Error bounds on the π population of N6 in fumaronitrile

Fumaronitrile, C₄H₂N₂, is the planar all-trans zigzag CH(CN)–CH(CN), numbered 1 to 2 in that order, with C3–N4 on C1 and C5–N6 on C2. Its chain bonds lie in the yz plane at ±30° to +y, with the even atoms towards +z, and all its angles are 120° (180° at a triple bond), with the zigzag continued by the CN on C1 and the CN on C2. Its bonds, and their symmetric copies, are C1–C2 = 1.35, C1–C3 = 1.43, C3–N4 = 1.16 and C–H = 1.09 Å. Ĥ is the Coulomb Hamiltonian of 6 π electrons (34 more are frozen) in 6 orbitals: π₁² π₂² π₃² of Hartree–Fock (RHF) in cc-pVDZ, and the 3 virtual π combinations closest to the STO-3G space. Its rounded integrals define a finite-basis problem, not the continuum one. Energies are in mEh, with totals counted from E(RHF) = −261.513 Eh. The Fock levels are π₁ −565 (20% each on C1 and C2), π₂ −516 (25% each on C3 and C5), π₃ −410 (27% each on C1 and C2), π₄ 104 (30% each on C1 and C2), π₅ 324 (27% each on C3 and C5) and π₆ 399 (20% each on C3 and C5). Percentages are uncertified weights of orbitals on atoms and, below, of vectors in excitations i → a of the RHF determinant (only the largest are listed).

ψ is the lowest of 92 ¹Ag states (in C₂h), and A is the π population of N6, the number of electrons in its atomic orbital, averaged over its C₂h images. Operators are projected on these states. Atomic orbitals are the valence STO-3G functions, projected on the active orbitals and Löwdin-orthogonalized. Enclose ⟨A⟩ in ψ from the means E, a and standard deviations σ, Δ of Ĥ, A in trial states φ: configuration interaction truncated by excitation rank. A sharp floor under the second level may be used. Bounds are rounded outwards. Widths are taken from the printed bounds; other table entries, intermediate steps and diagnostics use unrounded values.

As an exception, ratios quoted in the text come from the printed numbers. Bounds on sin θ and the margin after ± are rounded up, and the worst-case cos θ down.

The one-electron matrix of A has the rounded eigenvalues 0 (×4), 0.5 (×2). Filling the unrounded ones from either end with 3 pairs gives A₋ = 0 ≤ A ≤ A₊ = 2. Shell by shell, RHF gives 2×0.1098 (π₁) + 2×0.2402 (π₂) + 2×0.1828 (π₃) ≈ 1.066. The determinant's Δ² = 2×0.195² (π₃ → π₅) + 2×0.183² (π₂ → π₄) + 2×0.170² (π₂ → π₆) + 2×0.151² (π₁ → π₅) ≈ 0.496², and its σ² = 260² is 14% π₁ π₃ → π₄ π₆, 11% π₁ π₂ → π₅ π₆ and 8.9% π₂ π₃ → π₄ π₅. The second ¹Ag level (34% π₂ → π₄), rounded down, is β = 271. A verified Cholesky factorization of Ĥ − β plus a rank-one term proves that only ψ lies below it (this step needs the whole matrix, and is not timed below).

Write ψ = φ cos θ + χ sin θ, with χ ⊥ φ. Any admixture of levels above β adds to the spread of φ's energy, so (Temple, Eckart) tan θ ≤ σ/(β − E), which for CISD is 85.67/(271 + 76.4): at worst, sin θ = 0.2395 and cos θ = 0.9708. If B ⪰ 0 has mean b in φ, Cauchy–Schwarz gives ⟨B⟩ ≥ ⟨ψ|B|φ⟩²/b ≥ (b cos θ − Δ sin θ)²/b for a positive bracket (Weinhold). Here a = 1.056 and Δ = 0.4124. For B = A the bracket is 1.056×0.9708 − 0.4124×0.2395 = 0.926, so ⟨A⟩ ≥ 0.926²/1.056 ≈ 0.81. For B = 2 − A the bracket is 0.944×0.9708 − 0.4124×0.2395 = 0.818, so ⟨A⟩ ≤ 2 − 0.818²/0.944 ≈ 1.30. Without Δ, the bound a ± (A₊ − A₋) sin θ = 1.056 ± 0.479 is 2.0 times as wide.

The same steps for each trial state, with the milliseconds taken to find it, give:
φ | dimension | ms | E | σ | a | Δ | sin θ ≤ | lower | upper
RHF | 1 | <0.1 | 0.0 | 260 | 1.066 | 0.496 | 0.692 | 0.17 | 1.89
CISD | 30 | 0.3 | −76.4 | 85.7 | 1.056 | 0.412 | 0.240 | 0.81 | 1.30
CISDT | 62 | 0.5 | −76.7 | 83.9 | 1.056 | 0.411 | 0.235 | 0.81 | 1.29
CISDTQ | 87 | 0.6 | −81.0 | 13.5 | 1.055 | 0.402 | 0.0385 | 1.022 | 1.087
CISDTQ5 | 91 | 0.7 | −81.0 | 12.5 | 1.055 | 0.402 | 0.0354 | 1.025 | 1.085

Every interval contains the RHF value, 1.0658, so the direction of the correlation shift is not decided. The width at CISDTQ5 is 5.5 times 0.0110, the distance from RHF's 1.0658 to the uncertified true 1.0548.

Diagonalization (uncertified) gives E₀ = −81.07 and ⟨A⟩ = 1.0548, and locates the slack. For some of the trial states, the table compares the bound on sin θ that an exact E₀ would allow with the true value, and then shows what the error χ is made of and how much it changes ⟨A⟩:
φ | E − E₀ | Eckart's √((E − E₀)/(β − E₀)) | true sin θ | χ | unsigned cosine of χ and (A − a)φ | linear term, sin 2θ ⟨χ, Aφ⟩ | ⟨A⟩ − a
CISD | 4.7 | 0.12 | 0.058 | 80% quadruples | 0.023 | −0.0011 | −0.0013
CISDT | 4.3 | 0.12 | 0.055 | 90% quadruples | 0.029 | −0.0013 | −0.0015
CISDTQ | 0.073 | 0.015 | 0.0055 | 73% 6-fold excitations | 0.0091 | −4.0×10⁻⁵ | −4.2×10⁻⁵
CISDTQ5 | 0.058 | 0.013 | 0.0047 | 97% 6-fold excitations | 0.0073 | −2.8×10⁻⁵ | −3.0×10⁻⁵

At CISDT, the bound on sin θ is 4.3 times the truth: it allows for an error only 352 above E₀, while the root-mean-square excitation is 1540. For CISDT, (A − a)φ is 91% singles and χ mainly quadruples, and taking the two as parallel overstates the linear term 34-fold.

With CISDTQ5's sin θ ≤ 0.0354, the same quantity at some other places (* averaged over equivalent places) is bounded too:
place | range | RHF | a | Δ | lower | upper
C1* | [0, 2] | 0.977 | 0.981 | 0.179 | 0.967 | 0.995
C3* | [0, 2] | 0.957 | 0.964 | 0.418 | 0.933 | 0.995

This proves the order {C3, C1} < N6.

Varying C1–C3, with new orbitals, CISDTQ5 gives:
C1–C3 | β − E | σ | sin θ ≤ | range | a | Δ | lower | upper
1.30 Å | 311 | 11.5 | 0.0370 | [0, 2] | 1.046 | 0.397 | 1.015 | 1.077
1.43 Å | 352 | 12.5 | 0.0354 | [0, 2] | 1.055 | 0.402 | 1.025 | 1.085
1.60 Å | 396 | 13.4 | 0.0338 | [0, 2] | 1.059 | 0.404 | 1.030 | 1.087
1.70 Å | 415 | 13.8 | 0.0332 | [0, 2] | 1.059 | 0.405 | 1.031 | 1.087